Lower bounds from spin-reflection positivity for a nine-site piece of the triangular lattice in the attractive Hubbard model

The sites, with one orbital each, lie on a triangular grid:

   1
 2   3   4   5
       6   7   8
             9

The 14 nearest-neighbour bonds are 1–2–3–4–5, 6–7–8–9, 1–3, 3–6, 4–6, 4–7, 5–7, 5–8 and 7–9. The Hamiltonian is H = −Σ tᵢⱼhᵢⱼ + U Σ nᵢ↑nᵢ↓, where hᵢⱼ = Σσ (c†ᵢσ cⱼσ + h.c.) hops along a bond. The hopping tᵢⱼ is 0.5 on 3–4, and 1 on the other bonds, with U = −3.

E(N) is the lowest energy of this finite lattice model with N electrons. We certify E(10) and its even neighbours.

Bounds are rounded outwards (lower ones down, upper ones up), unless marked ≈. Differences and percentages come from the printed numbers.

Every multiplet of 10 electrons has a state with five of each spin. Its amplitudes form a 126×126 matrix W, indexed by the up and down occupations a and b. H acts as L(W) = TW + WT + D∘W, where T is the one-body operator for five spinless fermions, ∘ multiplies entries and D(a, b) = −3a·b. So D is minus a Gram matrix.

Replacing a Hermitian W by |W| can't raise that term and changes no other, so some lowest state has W₀ ⪰ 0 (Lieb). If W ≻ 0 and L(W) ⪰ eW, then E(10) tr(W₀W) = tr(W₀L(W)) ≥ e tr(W₀W). This matrix form of Barta's bound needs only 126×126 factorizations for 15,876 amplitudes. The one-electron levels are −3.340, −2.151, −1, −0.167, 0.867, 1, 1.187, 1.674 and 1.931. W = 1 has L(W) = 2T − 15, so the lowest five give e ≈ 2×(−5.791) − 15 = −26.582. The best determinant found gives −21.30496 and a converged Lanczos vector −21.96302. Errors below are measured from the latter, as shares of the correlation energy between the two, 0.65806.

The matrix exp(−βT) is a number-projected BCS state, and multiplying its entries by exp(−gD), a Gutzwiller factor, keeps it positive. With tr W² = 1 and δ = 10⁻⁷ added to the diagonal, the largest e and the Rayleigh quotient bracket E(10) (a dash is below −100):

β | g = 0 | g = 0.05 | g = 0.1 | g = 0.2 | g = 0.3
0.3 | [−23.4, −20.5] | [−23.7, −20.1] | [−23.9, −19.7] | [−24.5, −18.8] | [−24.9, −18.0]
0.5 | [−33, −21.37] | [−22.73, −21.26] | [−23.0, −21.01] | [−23.6, −20.2] | [−24.2, −19.2]
0.7 | [−78, −21.48] | [−28.2, −21.60] | [−22.50, −21.54] | [−23.1, −20.97] | [−23.7, −20.0]
1.5 | [–, −21.07] | [−54, −21.53] | [−29.6, −21.79] | [−23.1, −21.74] | [−23.3, −21.10]
3 | [–, −20.7] | [−70, −21.26] | [−39, −21.60] | [−31.1, −21.74] | [−29.7, −21.25]
10 | [–, −20.3] | [–, −20.9] | [–, −21.30] | [–, −21.53] | [–, −21.15]

The best lower bound here, at β = 0.7 and g = 0.1, errs by 82%, and the best upper bound, at β = 1.5 and g = 0.1, by 26%. The latter state's own lower bound is worse than that of W = 1. Lanczos vectors grown from W = 1 needn't be positive, so δ is tuned for their lower bounds.

steps | least eigenvalue of W | δ | E(10) ≥ | error | E(10) ≤ | error
4 | −0.03 | 0.1 | −23.42 | 221% | −21.254 | 108%
8 | −0.009 | 0.1 | −22.82 | 130% | −21.895 | 10%
12 | −8×10⁻⁴ | 0.01 | −23.21 | 189% | −21.950 | 2.0%
16 | −3×10⁻⁴ | 0.003 | −22.45 | 74% | −21.9572 | 0.88%
24 | −2×10⁻⁴ | 0.003 | −22.21 | 38% | −21.9614 | 0.25%
32 | 6×10⁻⁵ | 0.001 | −22.011 | 7.3% | −21.96299 | 0.0046%

After 94 Lanczos steps, W's eigenvalues begin 0.725, 0.444, 0.295, 0.161 and 0.159. With δ = 10⁻⁷ it proves −21.96303 ≤ E(10) ≤ −21.96302, in 0.1 s. Other sectors go the same way.

N | size of W | free electrons | E(N) ≥ | E(N) ≤ | E(N) − E(N − 2)
4 | 36 | −10.982 | −13.0496 | −13.0495 | –
6 | 84 | −12.982 | −17.0794 | −17.0793 | [−4.0299, −4.0297]
8 | 126 | −13.316 | −20.1301 | −20.1300 | [−3.0508, −3.0506]
10 | 126 | −11.582 | −21.9631 | −21.9630 | [−1.8331, −1.8329]
12 | 84 | −9.582 | −23.7109 | −23.7108 | [−1.7479, −1.7477]
14 | 36 | −7.208 | −25.1545 | −25.1544 | [−1.4437, −1.4435]

So at N = 10 the next pair costs 0.0850 to 0.0854 more than the last, against 0.266 for free electrons.